Bounds from concavity in the mass-imbalanced Hubbard model on a chain with hexagons and six sites per cell at n = 1

Spin-½ electrons move on an infinite one-dimensional lattice with sites A, B, C, D, E and F in each cell. Each cell's bonds, with the far end's cell offset in brackets, are of three types:
  α: A–C
  β: A–D, B–C, A–B(1), C–D(1)
  γ: B–F, D–E
Coordination numbers are 3 for A, B, C and D, and 1 for E and F.

  H = Σ_bonds [−t↑ T↑_ij − t↓ T↓_ij] + Σ_sites (U/2) q_i²,

with T↑_ij = c†_i↑ c_j↑ + h.c., T↓_ij = c†_i↓ c_j↓ + h.c. and q_i = n_i − 1. Here t↑ = 1, t↓ = 0.8 and U = 4. There is n = 1 electron per site, with any magnetization, and e is the ground-state energy per site. What do energy bounds at other values of U prove about w = ⟨∂H/∂U⟩ per site, in any ground state at U = 4?

Bounds on e and w are rounded outwards (lower ones down, upper ones up), and a tiny safety margin can shift even round values. Gaps come from the printed numbers.

Here w = (1/6)⟨q_i² on A and C⟩ + (1/6)⟨q_i² on B and D⟩ + (1/6)⟨q_i² on E and F⟩, averaged over equivalent terms. The ground state at U = 4 is a trial state at any other U, so e(U) ≤ e(4) + (U − 4)w. A lower bound at a larger U therefore limits w from below, and one at a smaller U from above.

Lower bounds come from Anderson's argument. In a symmetry-averaged state equivalent terms have equal means, so one cell of H − μ Σ q_i has the same mean as any cluster operator h with the same total coefficient for each type of term. That mean is at least the lowest level of h over all particle numbers. The equivalent sites are A ~ C, B ~ D and E ~ F. The coefficients are optimized on the sites A0 B0 C0 F0, and then on A0 C0 A1 B1 C1 D1 E1 F1, in 6 s a point. Sites are named by position, so B1 is site B of cell 1. Upper bounds are from matrix-product states of bond dimension up to 56. The gap between the two is given relative to the energy that the upper bound gains over uncorrelated sites, filled at random so as to minimize just the on-site terms. These have energy 0.

At U = 4, with sites numbered from 1 as listed, the coefficients on four sites, at μ = 0, round to
  h = −0.8 T↓_13 − 3.2 T↓_23 − 1.6 T↓_24 − T↑_13 − 4 T↑_23 − 2 T↑_24 − 0.15 q_1² + 4.15 q_3² + 4 q_2² + 4 q_4².
With 0, 1, 2, … electrons the lowest levels are about 12.00, 3.42, −2.04, −4.941, −4.937, −4.941, −2.04, 3.42, 12.00. The proved minimum gives e ≥ −4.9412/6 ≥ −0.824. A separate certificate, not shown, has less rounded coefficients, and its own minimum over all particle numbers gives −0.823.

At U = 8, the coefficients on four sites, at μ = 0, round to
  h = −0.8 T↓_13 − 3.2 T↓_23 − 1.6 T↓_24 − T↑_13 − 4 T↑_23 − 2 T↑_24 − 0.06 q_1² + 8.06 q_3² + 8 q_2² + 8 q_4².
The levels are about 24.00, 11.47, 2.82, −3.162, −3.165, −3.162, 2.82, 11.47, 24.00. The proved minimum gives e ≥ −3.1647/6 ≥ −0.528.

The table's other lower bounds, including all those on 8 sites, come from separate certificates that are not shown. Unless stated otherwise, what follows uses the better lower bound in each row.
U | lower bound, 4 sites | lower bound, 8 sites | upper bound | gap
0 | −1.501 | −1.253 | – | –
1 | −1.270 | −1.033 | – | –
2 | −1.085 | −0.860 | −0.766 | 12%
3 | −0.940 | −0.721 | – | –
4 | −0.823 | −0.609 | −0.516 | 18%
6 | −0.649 | −0.453 | – | –
8 | −0.528 | −0.354 | −0.290 | 22%
12 | −0.378 | −0.244 | – | –
16 | −0.292 | −0.185 | – | –

The chords from U = 4 are:
  to 0: w ≤ (−0.516 + 1.253)/4 ≤ 0.185
  to 1: w ≤ (−0.516 + 1.033)/3 ≤ 0.173
  to 2: w ≤ (−0.516 + 0.860)/2 ≤ 0.172
  to 3: w ≤ (−0.516 + 0.721) ≤ 0.205
  to 6: w ≥ (−0.453 + 0.516)/2 ≥ 0.031
  to 8: w ≥ (−0.354 + 0.516)/4 ≥ 0.040
  to 12: w ≥ (−0.244 + 0.516)/8 ≥ 0.034
  to 16: w ≥ (−0.185 + 0.516)/12 ≥ 0.027
So 0.040 ≤ w ≤ 0.172, from U = 8 and 2. The trial state has 0.093 (uncertified). With four sites the range is 0.018 to 0.247. The short chord to 6 is not the best, and over so small a step the gap 0.093 amounts to 0.047 in w.

At U = 2 the best chords go to 4 and 0: w ≥ (−0.609 + 0.766)/2 ≥ 0.078 and w ≤ (−0.766 + 1.253)/2 ≤ 0.244, against 0.161 in the trial state.
At U = 8 the best chords go to 16 and 4: w ≥ (−0.185 + 0.290)/8 ≥ 0.013 and w ≤ (−0.290 + 0.609)/4 ≤ 0.080, against 0.033 in the trial state.
These two ranges overlap, so they do not prove that w changes at all. Concavity also fills in the table: e(5) is at least the average of −0.609 and −0.453, so at least −0.531, and at most −0.516 + 1 × (0.172) ≤ −0.344.